Tangent bounds for a 2D quantum dot with 18 electrons (10 up, 8 down) at coupling 8

In the 2D continuum and in oscillator units, 18 electrons (10 up, 8 down) have H = Σ (pᵢ² + rᵢ²)/2 + Σ 8/rᵢⱼ, with 153 pairs. Bound the lowest energy E.

Final and intermediate bounds are rounded outwards (lower ones down, upper ones up), with their coefficients rounded in the safe direction. Gaps come from the printed bounds.

1. No repulsion. The shells hold 1, 2, 3, 4 up and 1, 2, 3, 2 down, with 34 quanta in all, so E ≥ 34 + 18 = 52.

2. One tangent. 1/r is convex in r², so 1/r ≥ 3/(2d) − r²/(2d³) for any d > 0, which leaves a solvable oscillator. The sum of rᵢⱼ² is the particle number times the sum of squared distances from the centre of mass, so only the relative modes soften, to a frequency Ω. Here Ω² = 1 − 144/d³ and the constant is 1836/d. Filling shells, the relative modes give at least 51Ω. At and near the optimized d:
d = 5.3: Ω = √(1 − 144/5.3³) ≥ 0.1809 and E ≥ 1 + 51·0.1809 + 1836/5.3 ≥ 356.6
d = 6.7: Ω = √(1 − 144/6.7³) ≥ 0.7219 and E ≥ 1 + 51·0.7219 + 1836/6.7 ≥ 311.8

3. A determinant. Fill the unit oscillator's orbitals, labelled by right and left circular quanta: (0,0) (1,0) (0,1) (2,0) (1,1) (0,2) (3,0) (2,1) (1,2) (0,3) for spin up; (0,0) (1,0) (0,1) (2,0) (1,1) (0,2) (3,0) (0,3) for spin down. The pair distribution follows from the form factors ⟨a|e^(ik·r)|b⟩, quoted without e^(−x/2), where x = k²/2. Each mode contributes the Laguerre polynomial Lₙ(y) on the diagonal, and the squared modulus (m!/n!)y^(n−m)[Lₘ^(n−m)(y)]² between m < n quanta, with y = x/2.
The diagonal form factors sum to 18 − 17x + 15x²/4 − 5x³/24, whose square is 324 − 612x + 424x² − 135x³ + 1015x⁴/48 − 25x⁵/16 + 25x⁶/576.
Exchange removes the sum of all squared moduli, 10 + 10x² − 5x³ + 25x⁴/12 − x⁵/3 + x⁶/36 (spin up) and 8 + 11x²/2 − x³ + 23x⁴/96 + x⁵/96 + x⁶/576 (spin down).
Halving the rest, Σ⟨e^(ik·rᵢⱼ)⟩ = (153 − 306x + 817x²/4 − 129x³/2 + 1807x⁴/192 − 119x⁵/192 + x⁶/144)e^(−x). By Fourier transformation, xʲe^(−x) adds to ⟨rˢ⟩ the Gaussian's value times (−s/2)(1 − s/2)…(j − 1 − s/2).
In Σ⟨1/rᵢⱼ⟩ the powers of x count as 1, 1/2, 3/4, 15/8, … times √(π/2), which gives (153 − 153 + 2451/16 − 1935/16 + 63245/1024 − 37485/2048 + 1155/1024)·√(π/2) ≤ 96.302.
No particle can lose a quantum, so the centre of mass is in its ground state, and the relative motion has the oscillator energy 34 + 17 = 51, half of it kinetic.

4. The upper bound. Stretching only the relative coordinates by t gives ⟨H⟩ ≤ 1 + 51/(2t²) + 51t²/2 + 770.42/t. At t = 2.5, E ≤ 472.7.

Result: 356.6 ≤ E ≤ 472.7. The gap is 27.6% of the trial energy's rise above step 1, 420.7. The trial state's pairs have an rms distance of 2.5·√(18·51/153) ≈ 6.12 and a mean 1/r of 0.252, where step 2's tangent at d = 5.3 credits them with 0.157.

The single tangent and the same determinant at other couplings, with gaps relative to the upper bound's rise above 52:
Coupling 1.6: 135.36 ≤ 1 + 51·√(1 − 28.8/3.4³) + 367.2/3.4 ≤ E ≤ 1 + (51/2)(1.54² + 1/1.54²) + 154.0832/1.54 ≤ 172.29, a gap of 30.7%
Coupling 4.8: 257.78 ≤ 1 + 51·√(1 − 86.4/4.55³) + 1101.6/4.55 ≤ E ≤ 1 + (51/2)(2.1² + 1/2.1²) + 462.2496/2.1 ≤ 339.36, a gap of 28.4%
Coupling 12: 464.2 ≤ 1 + 51·√(1 − 216/6.05³) + 2754/6.05 ≤ E ≤ 1 + (51/2)(2.8² + 1/2.8²) + 1155.624/2.8 ≤ 616.9, a gap of 27.0%
Coupling 20: 649.2 ≤ 1 + 51·√(1 − 360/7.15³) + 4590/7.15 ≤ E ≤ 1 + (51/2)(3.4² + 1/3.4²) + 1926.04/3.4 ≤ 864.5, a gap of 26.5%
Coupling 40: 1026.6 ≤ 1 + 51·√(1 − 720/9³) + 9180/9 ≤ E ≤ 1 + (51/2)(4.2² + 1/4.2²) + 3852.08/4.2 ≤ 1369.5, a gap of 26.0%